The dipole moment μ_y of methyl isothiocyanate from energy bounds alone

Methyl isothiocyanate, C₂H₃NS, has the SMILES CN=C=S, whose order numbers its heavy atoms. The conformer taken has these (x, y, z) in Å and their images under x → −x: C1 (0, −0.13, 0.99), N2 (0, 0.21, −0.38), C3 (0, 0.25, −1.56), S4 (0, 0.32, −3.13), H on C1 (0.89, −0.71, 1.24), H on C1 (0, 0.78, 1.60). Ĥ is the Coulomb Hamiltonian of 22 electrons (16 more are frozen) in 13 orbitals: 8a′² 9a′² 10a′² 11a′² 2a″² 12a′² 13a′² 3a″² 14a′² 15a′² 4a″² of Hartree–Fock (RHF) in cc-pVDZ, and the lowest 2 of the 8 virtual combinations closest to the STO-3G space. Its rounded integrals define a finite-basis problem, not the continuum one. Energies are in mEh, with totals counted from E(RHF) = −529.456 Eh. The Fock levels are 8a′ −1295 (53% on N2), 9a′ −1064, 10a′ −993 (35% on S4), 11a′ −743 (39% on C1), 2a″ −654 (40% on C1), 12a′ −651 (40% on C1), 13a′ −580 (75% on S4), 3a″ −526 (34% on C3), 14a′ −525 (33% on C3), 15a′ −347 (72% on S4), 4a″ −346 (73% on S4), 16a′ 258 (55% on C3) and 5a″ 266 (55% on C3). Percentages are uncertified weights of orbitals on atoms and, below, of vectors in excitations i → a of the RHF determinant (only the largest are listed).

ψ is the lowest of 1226 ¹A′ states (in Cs), and A is the dipole moment μ_y, Σqy over all charges q, about the centre of nuclear charge (in D). Operators are projected on these states. Enclose ⟨A⟩ in ψ from the concavity of the lowest energy of Ĥ + λA, using a sharp floor under the second level and these trial states, found anew at each λ in fixed orbitals: Ritz vectors in the Hartree–Fock determinant's Krylov spaces. Bounds are rounded outwards. Widths are taken from the printed bounds; other table entries, intermediate steps and diagnostics use unrounded values.

As exceptions, the worked example's bounds on ⟨A⟩, its δ, each λ* and ratios quoted in the text come from the printed numbers. The Ritz bound U is rounded up, and Temple's L down.

Shell by shell, RHF gives −5.051 (frozen electrons) − 2×0.012 (8a′) + 2×0.294 (9a′) + 2×0.066 (10a′) + 2×1.134 (11a′) + 2×1.728 (2a″) + 2×0.164 (12a′) − 2×0.662 (13a′) + 2×0.639 (3a″) − 2×0.150 (14a′) − 2×0.598 (15a′) − 2×0.410 (4a″) ≈ −0.66. A's spectrum lies between A₋ = −15.8 and A₊ = 9.1. With ψ as a trial state, the lowest ¹A′ level of Ĥ + λ(A + 0.7) obeys E₀(λ) ≤ E₀(0) + λ(⟨A⟩ + 0.7). So ⟨A⟩ is enclosed by a Ritz bound U ≥ E₀(0) and Temple's L = E − σ²/(β − E) ≤ E₀(±λ), where E and σ are a trial state's mean energy and spread. β is the second level (at λ = 0, 47% 15a′ → 16a′) rounded down, and is proved by an untimed Cholesky factorization after lifting the lowest state. λ is in mEh per D.

Krylov 4 (4 functions) has U = −61.43. At λ = 20, L = −64.161 − 33.124²/(232 + 64.161) ≈ −67.87, so ⟨A⟩ ≥ −0.7 + (−67.87 + 61.43)/20 ≈ −1.03. At λ = −20, L = −66.402 − 35.818²/(223 + 66.402) ≈ −70.84, so ⟨A⟩ ≤ −0.7 + (−61.43 + 70.84)/20 ≈ −0.22.
λ | E | σ | β | L | ⟨A⟩
−100 | −157.54 | 79.8 | 103 | −182.01 | ≤ 0.51
−50 | −87.93 | 53.2 | 192 | −98.06 | ≤ 0.04
−20 | −66.40 | 35.8 | 223 | −70.84 | ≤ −0.22
−10 | −62.97 | 31.4 | 229 | −66.34 | ≤ −0.20
−5 | −61.96 | 29.9 | 231 | −65.02 | ≤ 0.02
0 | −61.43 | 29.1 | 233 | −64.32 | –
5 | −61.39 | 29.1 | 233 | −64.26 | ≥ −1.27
10 | −61.82 | 29.8 | 234 | −64.82 | ≥ −1.04
20 | −64.16 | 33.1 | 232 | −67.87 | ≥ −1.03
50 | −83.43 | 51.1 | 211 | −92.31 | ≥ −1.32
100 | −157.35 | 86.8 | 121 | −184.41 | ≥ −1.93

Summed over excited states, the uncertified curvature −E₀″(0) is χ = 2×0.450²/439 (44% 4a″ → 5a″) + 2×1.33²/520 (86% 13a′ → 16a′) + 2×0.492²/676 (38% 12a′ → 16a′) + 2×1.84²/687 (77% 11a′ → 16a′) + … ≈ 0.0206. If the uncertainty δ = U − L(0) = 2.89 and χ stayed constant, ±λ would give a width of 2δ/λ + χλ, which is least, 0.69, at λ* = √(5.78/0.0206) ≈ 17. Of the actual 0.81, rounding aside, about 52% comes from curvature, 41% from the errors of L and the rest from the error of U. Upper bounds E cannot replace L: doing so at λ = ±0.2 would claim [−0.6442, −0.6404], and miss the true −0.6382.

For each trial space, trying round λ in a range set by λ*, the excitation gap and A's spread, and with the width in units of 0.0267, the distance from RHF's −0.6649 to the uncertified true −0.6382:
trial | dimension | ms each | δ | λ* | best λ tried | lower | upper | width
RHF | 1 | <0.1 | 340 | 180 | ±50 | −10 | A₊ | 720
Krylov 2 | 2 | 1 | 49 | 69 | ±50 | −2.7 | 1.5 | 160
Krylov 4 | 4 | 2 | 2.9 | 17 | ±20 | −1.03 | −0.22 | 30
Krylov 6 | 6 | 3 | 0.30 | 5.4 | ±5 | −0.75 | −0.52 | 8.6
Krylov 8 | 8 | 4 | 0.036 | 1.9 | ±2 | −0.677 | −0.598 | 3.0
Krylov 12 | 12 | 7 | 0.00089 | 0.29 | ±0.2 | −0.645 | −0.631 | 0.52

From Krylov 4 to Krylov 12, δ shrinks 3300-fold and the width 58-fold. The RHF value, −0.6649, is first excluded by Krylov 12, and that proves that correlation in this space raises ⟨A⟩ by 0.019 to 0.034 D. ⟨A⟩ is negative, as Krylov 4 is the first to prove. Of the uncertified shift, 0.0267, changes of occupation (chiefly 3a″ −0.021, 15a′ −0.022, 4a″ −0.022, 16a′ +0.053 and 5a″ +0.053) supply −0.0427. The other 0.0694 is off-diagonal, A_pq times the density matrix, with its largest terms from 2a″–3a″ (2×1.37×0.0128 ≈ 0.035), 3a″–5a″ (2×0.378×(−0.0211) ≈ −0.016) and 2a″–5a″ (2×0.451×0.0151 ≈ 0.014).

Varying C3–S4 (moving its two sides rigidly), with new orbitals but λ kept near its best value above, Krylov 12 gives:
C3–S4 | RHF value | β − U | δ | λ | lower | upper
1.40 Å | −0.573 | 318 | 0.00017 | ±0.1 | −0.5511 | −0.5457
1.57 Å | −0.665 | 295 | 0.00089 | ±0.2 | −0.645 | −0.631
1.80 Å | −0.763 | 288 | 0.0012 | ±0.5 | −0.752 | −0.736

So ⟨A⟩ falls at each step from 1.40 Å to 1.80 Å.